Effective mass along ∇x from the ground state's density, in a hexagonal lattice with space group P622

In the infinite continuum, H = −∇² + (∇²√ρ)/√ρ has ground state √ρ, where

ρ = 1 + 0.1 C₁ + 0.2 C₂
C₁ = [cos x + cos y + cos(x − y)] cos z
C₂ = [cos(3x − 2y) − cos(3x − y) − cos(2x − 3y) + cos(2x + y) + cos(x − 3y) − cos(x + 2y)] sin z

The coordinates are the phases of the reciprocal basis vectors, in which ∇² = ∂x² + ∂x∂y + ∂y² + 1.5∂z². For small k along ∇x the lowest band is φ|k|². Bound φ = m/m*, which is also a mean-field condensate's superfluid fraction at this density.

Bounds and percentage ranges are rounded outwards (lower limits down, upper ones up). Percentages come from the printed numbers.

For periodic u, the state √ρ exp(iκ(x + u)) has energy κ²J, where J = ⟨ρ|∇(x + u)|²⟩ is a mean over the cell. The best u is exact to order κ², so φ = min J. Subdividing the cell proves 0.22 ≤ ρ ≤ 1.78, so φ ≥ 0.22. By Cauchy–Schwarz, any conserved current also gives a lower bound. A uniform one gives φ ≥ 1/⟨1/ρ⟩ ≥ 0.91. At fixed x, ρ averages to 1, so no u(x) improves on φ ≤ 1.

Any u has a residual r = ∇·ρ∇(x + u), and correcting it would lower J by exactly ⟨r (−∇·ρ∇)⁻¹ r⟩. Replacing ρ there by its extremes puts the minimum between J − R/0.22 and J − R/1.78, where R = ⟨r (−∇²)⁻¹ r⟩. These 29 waves are needed, with −∇²f = tf:

wave | t | mean square
f₁ = sin x cos z | 2.5 | 1/4
f₂ = sin y cos z + sin(x − y) cos z | 2.5 | 1/2
f₃ = sin(3x − y) sin z − sin(2x + y) sin z | 8.5 | 1/2
f₄ = sin(3x − 2y) sin z − sin(x + 2y) sin z | 8.5 | 1/2
f₅ = sin(2x − 3y) sin z + sin(x − 3y) sin z | 8.5 | 1/2
f₆ = sin y + sin(x − y) | 1 | 1
f₇ = sin(3x − 2y) + sin(x + 2y) | 7 | 1
f₈ = sin(2x − 3y) − sin(x − 3y) | 7 | 1
f₉ = sin y cos 2z + sin(x − y) cos 2z | 7 | 1/2
f₁₀ = sin(2x − y) sin 2z − sin(x + y) sin 2z | 9 | 1/2
f₁₁ = sin(4x − 2y) + sin(2x + 2y) | 12 | 1
f₁₂ = sin(3x − 2y) sin 2z − sin(x + 2y) sin 2z | 13 | 1/2
f₁₃ = sin(3x − 2y) cos 2z + sin(x + 2y) cos 2z | 13 | 1/2
f₁₄ = sin(2x − 3y) cos 2z − sin(x − 3y) cos 2z | 13 | 1/2
f₁₅ = sin 4y + sin(4x − 4y) | 16 | 1
f₁₆ = sin(4x − 2y) sin 2z − sin(2x + 2y) sin 2z | 18 | 1/2
f₁₇ = sin(4x − 2y) cos 2z + sin(2x + 2y) cos 2z | 18 | 1/2
f₁₈ = sin(4x − y) sin 2z − sin(3x + y) sin 2z | 19 | 1/2
f₁₉ = sin(5x − y) + sin(4x + y) | 21 | 1
f₂₀ = sin(5x − 4y) + sin(x + 4y) | 21 | 1
f₂₁ = sin 4y cos 2z + sin(4x − 4y) cos 2z | 22 | 1/2
f₂₂ = sin 5x | 25 | 1/2
f₂₃ = sin(6x − 3y) + sin(3x + 3y) | 27 | 1
f₂₄ = sin(5x − y) cos 2z + sin(4x + y) cos 2z | 27 | 1/2
f₂₅ = sin(5x − 4y) cos 2z + sin(x + 4y) cos 2z | 27 | 1/2
f₂₆ = sin(6x − 2y) + sin(4x + 2y) | 28 | 1
f₂₇ = sin 5x cos 2z | 31 | 1/4
f₂₈ = sin(6x − 3y) cos 2z + sin(3x + 3y) cos 2z | 33 | 1/2
f₂₉ = sin(6x − 2y) cos 2z + sin(4x + 2y) cos 2z | 34 | 1/2

∇x·∇C₁ = −f₁ − 0.5 f₂ and ∇x·∇C₂ = 2.5 f₃ − 2 f₄ + 0.5 f₅. So u = 0 has r = −0.1 f₁ − 0.05 f₂ + 0.5 f₃ − 0.4 f₄ + 0.1 f₅ and R = 0.1²×(1/4)/2.5 + 0.05²×(1/2)/2.5 + 0.5²×(1/2)/8.5 + 0.4²×(1/2)/8.5 + 0.1²×(1/2)/8.5 ≈ 0.02621, giving 0.880 ≤ φ ≤ 0.986, which gains nothing from below. Next vary u in f₃.

−∇·(C₁∇f₃) = (15/8) f₁₀ + (19/8) f₁₂ + 3 f₁₆ + (25/8) f₁₈
−∇·(C₂∇f₃) = (1/8) f₆ − (7/8) f₇ − (7/8) f₈ − (7/8) f₉ + (3/2) f₁₁ + (13/8) f₁₃ + (13/8) f₁₄ + 2 f₁₅ − (9/4) f₁₇ − (21/8) f₁₉ − (21/8) f₂₀ − (11/4) f₂₁ + (25/4) f₂₂ + (27/8) f₂₃ + (27/8) f₂₄ + (27/8) f₂₅ − (7/2) f₂₆ − (31/4) f₂₇ − (33/8) f₂₈ + (17/4) f₂₉

With coefficient c₃, J = 1 − 0.5 c₃ + 4.25 c₃². Near its minimum, u = 0.059 f₃ has J ≈ 0.9853 and
r = −0.1 f₁ − 0.05 f₂ − 0.0015 f₃ − 0.4 f₄ + 0.1 f₅ − 0.001475 f₆ + 0.010325 f₇ + 0.010325 f₈ + 0.010325 f₉ − 0.0110625 f₁₀ − 0.0177 f₁₁ − 0.0140125 f₁₂ − 0.019175 f₁₃ − 0.019175 f₁₄ − 0.0236 f₁₅ − 0.0177 f₁₆ + 0.02655 f₁₇ − 0.0184375 f₁₈ + 0.030975 f₁₉ + 0.030975 f₂₀ + 0.03245 f₂₁ − 0.07375 f₂₂ − 0.039825 f₂₃ − 0.039825 f₂₄ − 0.039825 f₂₅ + 0.0413 f₂₆ + 0.09145 f₂₇ + 0.048675 f₂₈ − 0.05015 f₂₉.
Then R ≈ 0.0122 (its largest parts being 77% from f₄, 8.2% from f₁ and 4.8% from f₅), so 0.929 ≤ φ ≤ 0.979. The best u has the symmetry of ∇x·∇ρ, and all such waves up to a cutoff give:

symmetrized waves in u | J ≤ | φ ≥ | φ ≤ | width/(1 − φ) | time
26 with t ≤ 8.5 | 0.9738 | 0.9674 | 0.9730 | 20% | 1 ms
59 with t ≤ 14.5 | 0.9737 | 0.9677 | 0.9730 | 19% | 10 ms
135 with t ≤ 26.5 | 0.9731 | 0.9694 | 0.9727 | 12% | 11 ms
303 with t ≤ 44.5 | 0.97221 | 0.97178 | 0.97216 | 1.4% | 15 ms

So 1.02863 ≤ m*/m ≤ 1.02904. The table's percentages take 1 − φ as 0.02784. Second order in ρ − 1 gives 1 − 0.02621, which is provably too high, by 5.8% to 7.2% of 1 − φ. Along ∇z, φ lies in [0.9843, 0.9844], so that direction is lighter.

Changing the modulation gives:

ρ | second order | certified φ
1 + 0.05 C₁ + 0.1 C₂ | 0.9934 | [0.9933, 0.9934]
1 + 0.2 C₂ | 0.9753 | [0.9733, 0.9738]
1 + 0.1 C₁ | 0.9985 | [0.9984, 0.9985]